A ladder of bounds on the lowest ¹A′, ³A′ and ³A″ levels of BeHeH⁵⁺ (isosceles triangle with apex angle 90°, R = 1 bohr)

Two electrons move in the continuum around fixed nuclei: He and H are each a distance R from Be, at an angle of 90°, where R = 1. In atomic units Ĥ = h₁ + h₂ + 1/r₁₂, with h = −∇²/2 − 2/r_He − 4/r_Be − 1/r_H. Energies omit the nuclear repulsion, 4/1 + 8/1 + 2/1.414 ≈ 13.414. The point group is Cs, with He at (0.73, 0, 0), Be at (−0.25, −0.20, 0) and H at (−0.45, 0.78, 0). In each of the sectors ¹A′ (totally symmetric), ³A′ and ³A″ (transforming like z), the levels are E₀ ≤ E₁ ≤ …, with each multiplet counted once. Enclose E₀.

Bounds are rounded outwards (lower ones and ρ down, upper ones up). Percentage gaps come from the printed numbers.

The simplest bound unites the centres. With the hydrogen-like g_A = −∇²/2 − 7/r_A, h = (2/7)g_He + (4/7)g_Be + (1/7)g_H, so dropping the repulsion and filling each g's shells gives at least −49 for singlets (1s²) and −30.625 for triplets (1s 2s). The states of h below −1.14 are counted by the eigenvalues above 1 of its Birman–Schwinger kernel. Expanding that in 1950 Sturmians, with a bound on the rest, shows that eigenvalue number 31 is at most 0.961, so there are only 30: 20×a′ + 10×a″. Gaussian orbitals |i⟩ approximate those, and 5×a′ + 2×a″ more allow for correlation. Bounds on their residuals prove h ≥ Σ eᵢ|i⟩⟨i| − 1.14(1 − P), where P projects on all 37. These are the main ones used below, with their radius about the centre of charge, their mean inverse distance from each kind of centre (which shows where they sit) and their e:

orbital | √⟨r²⟩ | ⟨1/r_He⟩ | ⟨1/r_Be⟩ | ⟨1/r_H⟩ | e
1a′ | 0.518 | 1.06 | 3.95 | 1.01 | −11.062
2a′ | 0.904 | 2.29 | 1.28 | 0.77 | −6.141
3a′ | 1.05 | 0.85 | 1.20 | 1.61 | −4.924
1a″ | 1.09 | 0.90 | 1.18 | 0.82 | −4.389
4a′ | 1.4 | 0.68 | 1.16 | 0.70 | −3.873
5a′ | 1.4 | 0.98 | 0.92 | 0.78 | −3.010
2a″ | 1.7 | 0.77 | 0.72 | 0.61 | −2.628
3a″ | 1.8 | 0.60 | 0.68 | 0.69 | −2.493
4a″ | 2.4 | 0.51 | 0.60 | 0.48 | −2.190

¹A′ has 25·26/2 (a′⊗a′) + 12·13/2 (a″⊗a″) = 403 configurations. ³A′ has 25·24/2 (a′⊗a′) + 12·11/2 (a″⊗a″) = 366 configurations. ³A″ has 25·12 (a′⊗a″) = 300 configurations. Without repulsion a configuration has its bare energy, the sum of its e. A state with an electron outside P is only known to lie above −11.062 − 1.14 = −12.202, a ceiling on every bound from these orbitals. Bazley's projection restores part of the repulsion: by Cauchy–Schwarz, 1/r₁₂ is at least the operator that is (Q r₁₂ Q)⁻¹ on a set Q of configurations and 0 elsewhere, so that replacement lowers every level.

Alone in Q, a configuration is lifted by 1/⟨r₁₂⟩, which is less than its true ⟨1/r₁₂⟩, while the others stay at their bare energies. The lowest few are:

sector | configuration | bare | ⟨r₁₂⟩ | bare + 1/⟨r₁₂⟩ | ⟨1/r₁₂⟩
¹A′ | (1a′)² | −11.062 − 11.062 = −22.124 | 0.5550 | −20.32 | 2.47
¹A′ | 1a′ 2a′ | −11.062 − 6.141 = −17.203 | 1.020 | −16.22 | 1.31
¹A′ | 1a′ 3a′ | −11.062 − 4.924 = −15.986 | 1.045 | −15.03 | 1.24
¹A′ | 1a′ 4a′ | −11.062 − 3.873 = −14.935 | 1.251 | −14.14 | 1.11
³A′ | 1a′ 2a′ | −11.062 − 6.141 = −17.203 | 1.120 | −16.31 | 1.02
³A′ | 1a′ 3a′ | −11.062 − 4.924 = −15.986 | 1.134 | −15.10 | 1.03
³A′ | 1a′ 4a′ | −11.062 − 3.873 = −14.935 | 1.294 | −14.16 | 0.915
³A′ | 1a′ 5a′ | −11.062 − 3.010 = −14.072 | 1.423 | −13.37 | 0.847
³A″ | 1a′ 1a″ | −11.062 − 4.389 = −15.451 | 1.139 | −14.57 | 1.04
³A″ | 1a′ 2a″ | −11.062 − 2.628 = −13.690 | 1.683 | −13.10 | 0.702
³A″ | 1a′ 3a″ | −11.062 − 2.493 = −13.555 | 1.760 | −12.99 | 0.666
³A″ | 1a′ 4a″ | −11.062 − 2.190 = −13.252 | 2.235 | −12.80 | 0.562

With Q made of all configurations of the lowest orbitals (33 s in all), each sector's first two levels are bounded as follows:

orbitals | size of Q in ¹A′ | E₀ ≥ | E₁ ≥ | size of Q in ³A′ | E₀ ≥ | E₁ ≥ | size of Q in ³A″ | E₀ ≥ | E₁ ≥
1 | 1 | −20.323 | −17.203 | 0 | −17.203 | −15.986 | 0 | −15.451 | −13.690
2 | 3 | −20.280 | −16.175 | 1 | −16.310 | −15.986 | 0 | −15.451 | −13.690
3 | 6 | −20.267 | −16.173 | 3 | −16.310 | −15.103 | 0 | −15.451 | −13.690
4 | 7 | −20.263 | −16.172 | 3 | −16.310 | −15.103 | 3 | −14.571 | −13.690
6 | 16 | −20.225 | −16.158 | 10 | −16.293 | −15.093 | 5 | −14.565 | −13.690
9 | 31 | −20.214 | −16.127 | 22 | −16.277 | −15.088 | 14 | −14.558 | −13.555
13 | 55 | −20.209 | −16.125 | 42 | −16.275 | −15.064 | 36 | −14.531 | −13.087
30 | 265 | −20.189 | −16.110 | 235 | −16.265 | −15.054 | 200 | −14.520 | −13.067
33 | 319 | −20.172 | −16.088 | 286 | −16.254 | −15.050 | 242 | −14.518 | −13.049
37 | 403 | −20.017 | −16.046 | 366 | −16.235 | −15.012 | 300 | −14.479 | −13.045

For a normalized ψ of K symmetrized correlated Gaussians, λ = ⟨Ĥ⟩ is an upper bound and r = (Ĥ − λ)ψ is the residual. If λ < ρ ≤ E₁, then (Ĥ − E₀)(Ĥ − ρ) ≥ 0, which gives Temple's E₀ ≥ λ − ‖r‖²/(ρ − λ). Even with half its kinetic energy, h is certified to stay above −21. So with T the electrons' kinetic energy and any s > 0, Ĥ + c ≥ (T + s)/2 for c = 42 + s/2. Dividing the product by Ĥ + c discounts the residual's short wavelengths, and gives the weighted bound E₀ ≥ λ − μ(ρ + c)/(ρ − λ) for a certified μ ≥ 2⟨r|(T + s)⁻¹|r⟩. Both norms are rounded up far enough to cover the rounding of λ.

¹A′ has ρ = −16.046, s = 10 and c = 47:

K | λ | ‖r‖² | μ | Temple's bound | weighted bound | seconds
4 | −19.646 | 80.0 | 0.292 | −41.9 | −22.157 | 0.2
8 | −19.766 | 42.6 | 0.0646 | −31.3 | −20.304 | 0.4
16 | −19.793 | 20.9 | 0.0163 | −25.38 | −19.928 | 0.9
32 | −19.7995 | 11.3 | 0.00227 | −22.82 | −19.8183 | 2.0
64 | −19.80039 | 4.91 | 0.000285 | −21.11 | −19.80274 | 5.4
128 | −19.800493 | 2.04 | 2.92×10⁻⁵ | −20.344 | −19.800734 | 16
256 | −19.8005029 | 0.951 | 3.87×10⁻⁶ | −20.054 | −19.8005349 | 56

In the last row ρ − λ = 3.7545029, so the weighted bound subtracts 3.87×10⁻⁶·30.954/3.7545029 ≤ 0.0000320.

³A′ has ρ = −15.012, s = 10 and c = 47:

K | λ | ‖r‖² | μ | Temple's bound | weighted bound | seconds
4 | −15.990 | 60.9 | 0.278 | −78.3 | −25.083 | 0.2
8 | −16.117 | 40.9 | 0.122 | −53.2 | −19.649 | 0.5
16 | −16.175 | 25.2 | 0.0304 | −37.9 | −17.012 | 1.1
32 | −16.188 | 11.4 | 0.00621 | −25.89 | −16.357 | 2.2
64 | −16.1914 | 5.56 | 0.000912 | −20.91 | −16.2162 | 5.5
128 | −16.19179 | 2.43 | 0.000113 | −18.26 | −16.19486 | 15
256 | −16.191831 | 0.981 | 1.42×10⁻⁵ | −17.024 | −16.192216 | 54

In the last row ρ − λ = 1.179831, so the weighted bound subtracts 1.42×10⁻⁵·31.988/1.179831 ≤ 0.000385.

³A″ has ρ = −13.045, s = 10 and c = 47:

K | λ | ‖r‖² | μ | Temple's bound | weighted bound | seconds
4 | −14.342 | 50.3 | 0.175 | −53.2 | −18.924 | 0.3
8 | −14.414 | 29.0 | 0.0459 | −35.6 | −15.553 | 0.8
16 | −14.440 | 17.4 | 0.0141 | −27.0 | −14.784 | 1.6
32 | −14.4465 | 7.39 | 0.00276 | −19.72 | −14.5134 | 3.7
64 | −14.4476 | 3.33 | 0.000540 | −16.83 | −14.4607 | 8.7
128 | −14.44784 | 1.36 | 0.000133 | −15.418 | −14.45106 | 26
256 | −14.447890 | 1.19 | 3.15×10⁻⁵ | −15.297 | −14.448653 | 94

In the last row ρ − λ = 1.402890, so the weighted bound subtracts 3.15×10⁻⁵·33.955/1.402890 ≤ 0.000763.

Here are the lower bounds together. In brackets is each one's gap to the best upper bound, relative to the ionization energy (the ion's ground energy, from a separate trial function, less this level's upper bound: −11.052 + 19.800 = 8.748 for ¹A′, −11.052 + 16.191 = 5.139 for ³A′, −11.052 + 14.447 = 3.395 for ³A″).

method | ¹A′ | ³A′ | ³A″
united centres | −49 (334%) | −30.625 (281%) | −30.625 (476%)
bare | −22.124 (27%) | −17.203 (20%) | −15.451 (30%)
Bazley, one configuration | −20.323 (6.0%) | −16.310 (2.3%) | −14.573 (3.7%)
Bazley, 37 orbitals | −20.017 (2.5%) | −16.235 (0.84%) | −14.479 (0.92%)
Temple | −20.054 (2.9%) | −17.024 (16%) | −15.297 (25%)
weighted | −19.8005349 (0.00037%) | −16.192216 (0.0075%) | −14.448653 (0.022%)
E₀ ∈ | [−19.8005349, −19.8005029] | [−16.192216, −16.191831] | [−14.448653, −14.447890]

³A′ − ¹A′ is in [3.6082869, 3.6087039], and the first row whose bound on ³A′ proves that order is "bare". ³A″ − ¹A′ is in [5.3518499, 5.3526449], and the first row whose bound on ³A″ proves that order is "bare". Adding at least 13.414 for the centres puts ¹A′ above −6.387, at least 7.210 above separated ground-state Be²⁺ + He²⁺ + H⁺ (at most −(4 − 5/16)² ≤ −13.597, by a screened 1s² trial function). Adding at least 13.414 for the centres puts ³A′ above −2.779, at least 7.221 above separated ground-state Be³⁺ + He⁺ + H⁺ (−8 − 2 = −10). The lowest triplet is ³A′, as the same methods give ³A″ ≥ −14.448653. The last trial functions have these means, which are not bounds (Σ runs over the electrons, and equivalent centres are averaged):

state | kinetic energy | r₁₂ | 1/r₁₂ | Σ1/r_He | Σ1/r_Be | Σ1/r_H
¹A′ | 13.400 | 0.633 | 2.143 | 2.175 | 7.240 | 2.033
³A′ | 11.806 | 1.17 | 0.970 | 3.317 | 5.141 | 1.769
³A″ | 10.082 | 1.25 | 0.943 | 1.922 | 4.958 | 1.797